Bounds on the spin states of a dimer of edge-sharing t₂g ions with 10 electrons

The cluster has six orbitals and 10 electrons, with model parameters in eV:
- ions A and B: orbitals xz, yz and xy at ε = 0, with xy raised by 1; U = 2, J = 0.3
Each atom has Σ εᵢnᵢ + U Σ nᵢ↑nᵢ↓, plus Kanamori's (U − 5J/2)nᵢnⱼ − 2J Sᵢ·Sⱼ + J(c†ᵢ↑c†ᵢ↓cⱼ↓cⱼ↑ + h.c.) for each pair of its orbitals. The hopping −t Σσ (c†ᵢσ cⱼσ + h.c.) has t = 0.8 for A(xy)–B(xy); t = −0.2 for A(xz)–B(yz) and A(yz)–B(xz).

E(S) is this finite model's lowest energy with total spin S, measured from 30 eV, the rounded minimum without hopping. Which spin is lowest, and how much of the Hilbert space does a proof need?

Bounds are rounded outwards (lower ones down, upper ones up, after a tiny safety margin that can shift even round values). Unless stated otherwise, differences and percentages come from the printed numbers, and those marked ≤ are rounded up.

Write n(s) for an atom with n electrons and spin s. The atomic multiplets used below are
- A and B: 4(0) at 8.924, 10.7 and 11.376; 5(1/2) at 15 and 16; 6(0) at 23

Sort the states of spin S into classes by the multiplet on each atom, merging classes that differ by a symmetry of the bond pattern. If a state's parts have lengths xₖ, then ⟨H⟩ ≥ Σ fₖxₖ² − 2Σ τₖₗxₖxₗ, where fₖ is class k's atomic energy and τₖₗ, for l < k, is the norm of the hopping between two classes. So this comparison matrix's lowest eigenvalue bounds E(S) from below. H also conserves the parity of the electron count in each of {A(xz), B(yz)}, {A(yz), B(xz)} and {A(xy), B(xy)}, so each parity sector can have its own matrix, and E(S) is at least the least of their bounds. Numerically a lowest state lies in (even, even, even) for S = 0 and 1. There the matrix has five classes for S = 0 and two classes for S = 1.

class | A B | f | τ to earlier rows, S = 0 | τ to earlier rows, S = 1 | x² at the bound, S = 0 | true weight
1 | 5(1/2) 5(1/2) | 0 | – | – | 0.760 | 0.760
2 | 6(0) 4(0) | 1.924 | 1.58 to 1 | no such state | 0.238 | 0.238
3 | 5(1/2) 5(1/2) | 2 | 0.0703 to 2 | – | 0.0003 | 0.00003
4 | 6(0) 4(0) | 3.7 | 0.400 to 3 | no such state | <10⁻⁵ | <10⁻⁵
5 | 6(0) 4(0) | 4.376 | 0.281 to 1, 0.394 to 3 | no such state | 0.002 | 0.002

With their entries unrounded, the matrices' lowest eigenvalues are at least −0.8960 and −0.0001. Next, keep all states below a cut in f. Alone they give an upper bound. Keeping their coupling to the rest, whose own block is replaced by floors from its comparison matrix, gives a lower bound. For S = 0 the cuts keep 1 and 15 of 21 states. The last row is a verified diagonalization, and the others took 0.04 s in all.

method | E(0) | E(1)
classes by charge alone | ≥ −0.905 | ≥ −0.401
classes by multiplet | ≥ −0.896 | ≥ −0.001
classes by multiplet and parity | ≥ −0.896 | ≥ −0.001
cut at 1 eV | [−0.896, 0.001] | [−0.001, 0.001]
cut at 3 eV | [−0.896, −0.883] | [−0.001, 0.001]
all states | [−0.8951, −0.8950] | [−0.0001, 0.0001]

For S = 0 the multiplet bound in the sector shown misses the last row's upper end by 0.001 eV, or 0.11% of |E(0)|, which measures the gain from hopping. Making the true state's couplings between classes all negative accounts for 99% of the unrounded slack; that part is interference around loops of classes. The ground state is a singlet, and the triplet is 894.9 to 895.2 meV higher. Given its upper bound, the rows down to classes by charge alone already exclude the other spin shown.

With every hopping scaled, the bound by multiplet and parity and a numerical eigenvector give these brackets.

factor | E(0) | E(1) | width/|E(0)|
0.25 | [−0.07855, −0.07853] | [−0.00001, 0.00001] | ≤0.03%
0.5 | [−0.28512, −0.28500] | [−0.00001, 0.00001] | 0.042%
1.5 | [−1.6119, −1.6095] | [−0.04766, −0.04765] | 0.15%
2 | [−2.3666, −2.3623] | [−0.52425, −0.52424] | 0.18%